Bound states of a network with seven attractive vertices and one lead

The wires are FH, IJ, JL, JM of length 1; AB, AD, BC, CE, DE, DG, EF, GI, GK, HK, MN of length 2. A half-infinite lead starts at I. A continuous ψ has the energy ∫ψ′² + Σαψ(vertex)², with α = −1 at B, C, D, E, F, K and M; α = 0 at I, J, L and N; α = 2 at A, G and H. Count the levels λ = −κ² below the continuum, and bound them.

Bounds on λ and κ are rounded outwards (lower ones down, upper ones up), and for the supersolution κ coth κℓ is rounded down and κ/sinh κℓ up. Percentages and factors come from the printed bounds, and are rounded up.

For given vertex values, named after the vertices, the least energy is approached with ψ linear on the wires and nearly constant on the leads:

3A² + D²/2 + E²/2 + F²/2 + 7G²/2 + 7H²/2 + 3I²/2 + 3J² + L² + M²/2 + N²/2 − AB − AD − BC − CE − DE − DG − EF − 2FH − GI − GK − HK − 2IJ − 2JL − 2JM − MN
= (L − J)² + (1/2)(N − M)² + 3(A − B/6 − D/6)² − (1/12)(B + 6C + D)² + 3(C + D/6 − E/6)² + (5/12)(D − E − 6G/5)² + (1/2)(F − E − 2H)² − (1/2)(E + G + 2H)² + (7/2)(H + 2G/7 − K/7)² − (1/14)(K + 5G)² + (49/10)(G − 5I/49)² + (71/49)(I − 49J/71)² + (93/71)(J − 71M/93)² − (71/93)M².

With four negative squares, there are exactly four negative levels.

Cutting every wire at its midpoint lowers all levels, and forcing ψ = 0 at a vertex's neighbours raises the lowest. Either way, each attractive vertex is left at the centre of a star, whose κ solves one equation.

vertex | cut star | pinned star
B, C, K | κ[2 tanh(κ)] = 1, κ ≤ 0.772 | unbound: Σ1/ℓ = 1 ≥ 1
D, E | κ[3 tanh(κ)] = 1, κ ≤ 0.612 | unbound: Σ1/ℓ = 3/2 ≥ 1
F, M | κ[tanh(κ/2) + tanh(κ)] = 1, κ ≤ 0.888 | unbound: Σ1/ℓ = 3/2 ≥ 1

So λ₁ ≥ −0.789. No pinned star binds, though the network does.

For given vertex values, the least energy plus κ²∫ψ² is a quadratic form. Its matrix Q has the diagonal α + κ×(leads) + Σκ coth κℓ and the off-diagonals −κ/sinh κℓ. At κ = 0.65, (κ coth κℓ, κ/sinh κℓ) is (1.137, 0.933) for ℓ = 1; (0.754, 0.383) for ℓ = 2. Rounded down and applied to (6, 43, 51, 10, 24, 16, 2, 5, 2, 2, 6, 2, 3, 2), Q gives

A: 3.508×6 − 0.383×(43 + 10) = 0.749
B: 0.508×43 − 0.383×(6 + 51) = 0.013
C: 0.508×51 − 0.383×(43 + 24) = 0.247
D: 1.262×10 − 0.383×(6 + 24 + 2) = 0.364
E: 1.262×24 − 0.383×(51 + 10 + 16) = 0.797
F: 0.891×16 − 0.383×24 − 0.933×5 = 0.399
G: 4.262×2 − 0.383×(10 + 2 + 6) = 1.63
H: 3.891×5 − 0.933×16 − 0.383×6 = 2.229
I: 2.541×2 − 0.383×2 − 0.933×2 = 2.45
J: 3.411×2 − 0.933×(2 + 2 + 3) = 0.291
K: 0.508×6 − 0.383×(2 + 5) = 0.367
L: 1.137×2 − 0.933×2 = 0.408
M: 0.891×3 − 0.933×2 − 0.383×2 = 0.041
N: 0.754×2 − 0.383×3 = 0.359

Such a positive vector with no negative row (a supersolution) makes Q positive semidefinite, so λ₁ ≥ −0.4225. In general Q has one negative pivot for each level below −κ². Take the pivots from A to N.

At κ = 0.645 they are 3.50, 0.459, 0.180, 1.20, 0.257, 0.311, 3.89, 0.972, 2.49, 3.05, 0.254, 0.849, 0.504, 0.458, and at 0.644 the negative one is K's −0.13, so −0.4161 ≤ λ₁ ≤ −0.4147.
At κ = 0.502 they are 3.32, 0.261, −0.377, 0.928, 1.34, 0.605, 3.76, 2.22, 2.19, 2.83, 0.181, 0.757, 0.275, 0.00045, and at 0.501 the negative ones are C's −0.38 and N's −0.0047, so −0.2521 ≤ λ₂ ≤ −0.2510.
At κ = 0.415 they are 3.22, 0.158, −1.05, 0.773, 0.841, 0.429, 3.49, 1.45, 2.02, 2.70, 0.00051, 0.437, −0.830, 0.850, and at 0.414 the negative ones are C's −1.1, K's −0.0026 and N's −0.18, so −0.17223 ≤ λ₃ ≤ −0.17139.
At κ = 0.226 they are 3.07, −0.0090, 26.1, 0.526, 0.276, −0.295, 4.10, 5.71, 1.71, 2.48, −0.00012, 1.63, 0.931, 0.283, and at 0.225 the negative ones are B's −0.0096, F's −0.30, K's −0.0013 and N's −1.5, so −0.05108 ≤ λ₄ ≤ −0.05062.

Against those upper bounds, κ² of the deepest cut stars overstates the binding energies by at most 91%, a factor of 3.2, a factor of 3.5 and a factor of 12, and the supersolution, with κ set just above the numerical ground state's, overstates the first by at most 1.9%.

With R the inverse of the zero-energy form's matrix, changing one α by −1/Rᵥᵥ makes that form singular, and a level passes through zero.

vertex | α | Rᵥᵥ | the count becomes
A | 2 | 29/71 | 5 for α < −13/29 ≈ −0.448
B | −1 | −127/71 | 3 for α ≥ −56/127 ≈ −0.441
C | −1 | 29/71 | 5 for α < −100/29 ≈ −3.45
D | −1 | 101/71 | 5 for α < −172/101 ≈ −1.70
E | −1 | −127/71 | 3 for α ≥ −56/127 ≈ −0.441
F | −1 | 15/71 | 5 for α < −86/15 ≈ −5.73
G | 2 | 15/71 | 5 for α < −41/15 ≈ −2.73
H | 2 | 15/71 | 5 for α < −41/15 ≈ −2.73
I | 0 | 49/71 | 5 for α < −71/49 ≈ −1.45
J | 0 | 0 | 4 for every α
K | −1 | −619/71 | 3 for α ≥ −548/619 ≈ −0.885
L | 0 | 1 | 5 for α < −1
M | −1 | −93/71 | 3 for α ≥ −22/93 ≈ −0.237
N | 0 | 49/71 | 5 for α < −71/49 ≈ −1.45